Ground-state bootstrap of three planar rotors with gear-like coupling

The angles φⱼ have period 2π, and nⱼ = −i ∂/∂φⱼ has no cut-off. H = n₁² + n₂² + 0.5n₃² + V, with
  V = −cos(φ₁ + φ₂) − cos(φ₂ + φ₃) − 6 cos 3φ₁ − 6 cos 3φ₂ − 6 cos 3φ₃.
Bound the ground energy E₀ on both sides.

Bounds are rounded outwards (lower ones down, upper ones up). Gaps and growth factors come from the printed numbers.

The ground state is invariant under (φ₁, φ₂, φ₃) → (−φ₁, −φ₂, −φ₃). For an angle θ, write i[H, θ] = 2κm with [θ, m] = i, and V′ = i[m, V]. The stationarity of m sin tθ is the recursion 2κt⟨m cos tθ m⟩ = ⟨V′ sin tθ⟩ − ½κt³⟨cos tθ⟩. For instance, at t = 1:
  θ = 3φ₁: κ = 9, m = (1/3)n₁, V′ = (sin(φ₁ + φ₂) + 18 sin 3φ₁)/3
    ⟨m cos θ m⟩ = (18 − 27⟨cos 3φ₁⟩ + ⟨cos(2φ₁ − φ₂)⟩ − ⟨cos(4φ₁ + φ₂)⟩ − 18⟨cos 6φ₁⟩)/108
  θ = φ₁ + φ₂: κ = 2, m = 0.5n₁ + 0.5n₂, V′ = sin(φ₁ + φ₂) + 0.5 sin(φ₂ + φ₃) + 9 sin 3φ₁ + 9 sin 3φ₂
    ⟨m cos θ m⟩ = (2 − 4⟨cos(φ₁ + φ₂)⟩ + ⟨cos(φ₁ − φ₃)⟩ + 18⟨cos(2φ₁ − φ₂)⟩ + 18⟨cos(φ₁ − 2φ₂)⟩ − 2⟨cos(2φ₁ + 2φ₂)⟩ − ⟨cos(φ₁ + 2φ₂ + φ₃)⟩ − 18⟨cos(4φ₁ + φ₂)⟩ − 18⟨cos(φ₁ + 4φ₂)⟩)/16
  θ = 3φ₂: κ = 9, m = (1/3)n₂, V′ = (sin(φ₁ + φ₂) + sin(φ₂ + φ₃) + 18 sin 3φ₂)/3
    ⟨m cos θ m⟩ = (18 + ⟨cos(φ₁ − 2φ₂)⟩ − 27⟨cos 3φ₂⟩ + ⟨cos(2φ₂ − φ₃)⟩ − ⟨cos(φ₁ + 4φ₂)⟩ − ⟨cos(4φ₂ + φ₃)⟩ − 18⟨cos 6φ₂⟩)/108

For a real periodic F, H is the local energy ε = (H exp F)/exp F plus a positive form in the operators ∂ⱼ − ∂ⱼF. Take
  F = 0.1 cos(φ₁ + φ₂) + 0.1 cos(φ₂ + φ₃) + 0.4 cos 3φ₁ + 0.4 cos 3φ₂ + 0.7 cos 3φ₃
  ∂₁F = −0.1 sin(φ₁ + φ₂) − 1.2 sin 3φ₁
  ∂₂F = −0.1 sin(φ₁ + φ₂) − 0.1 sin(φ₂ + φ₃) − 1.2 sin 3φ₂
  ∂₃F = −0.1 sin(φ₂ + φ₃) − 2.1 sin 3φ₃
  ε = −2.56 − 0.8 cos(φ₁ + φ₂) − 0.01 cos(φ₁ − φ₃) − 0.85 cos(φ₂ + φ₃) − 2.4 cos 3φ₁ − 0.12 cos(2φ₁ − φ₂) − 0.12 cos(φ₁ − 2φ₂) − 2.4 cos 3φ₂ − 0.12 cos(2φ₂ − φ₃) − 0.105 cos(φ₂ − 2φ₃) − 2.85 cos 3φ₃ + 0.01 cos(2φ₁ + 2φ₂) + 0.01 cos(φ₁ + 2φ₂ + φ₃) + 0.0075 cos(2φ₂ + 2φ₃) + 0.12 cos(4φ₁ + φ₂) + 0.12 cos(φ₁ + 4φ₂) + 0.12 cos(4φ₂ + φ₃) + 0.105 cos(φ₂ + 4φ₃) + 0.72 cos 6φ₁ + 0.72 cos 6φ₂ + 1.1025 cos 6φ₃
A sum of squares proves ε ≥ −9.8, so E₀ ≥ −9.8.

At level L, an operator O combines products of up to L of V's exponentials, and of up to L − 1 with one nⱼ. Every state has ⟨O†O⟩ ≥ 0, and the ground state is stationary and has ⟨O†[H, O]⟩ ≥ 0 too. The least and greatest ⟨H⟩ that they allow bound E₀, by exactly checked semidefinite duals. The gap is from the lower bound to the best trial energy, relative to the energy gained from V, −E₀ ≈ 7.38.

L | operators | lower, from ⟨O†O⟩ alone | lower | upper | gap | seconds
1 | 14 | −9.52 | −8.83 | none | 0.20 | 0.1
2 | 94 | −7.52 | −7.429 | −2.62 | 0.0069 | 74

Trial states give E₀ ≤ −7.373 (a product state) and E₀ ≤ −7.378 (all |nⱼ| ≤ 13). With constraints left out at level 2:

restriction | lower | distance from the best trial energy grows by
only multiples of one term's angle | −7.55 | ×3.4
⟨O†[H, O]⟩ ≥ 0 only at level 1, stationarity kept | −7.50 | ×2.4
no product of two exponentials | −7.72 | ×6.7

The constraints bound other means too. The last two columns are uncertified.

mean of | certified at level 2, with ⟨H⟩ ≤ the trial energy | an optimum of ⟨O†O⟩ ≥ 0 at level 1 | product state
cos(φ₁ + φ₂) | [0.71, 0.88] | 0.85 | 0.84
cos(φ₂ + φ₃) | [0.78, 0.90] | 0.88 | 0.89

Second-order perturbation theory gives −8.58, which is provably too low. The harmonic approximation min V + ½Σω, with min V ≈ −20 and ω ≈ 7.41, 10.43, 10.64, gives −5.76, which is provably too high.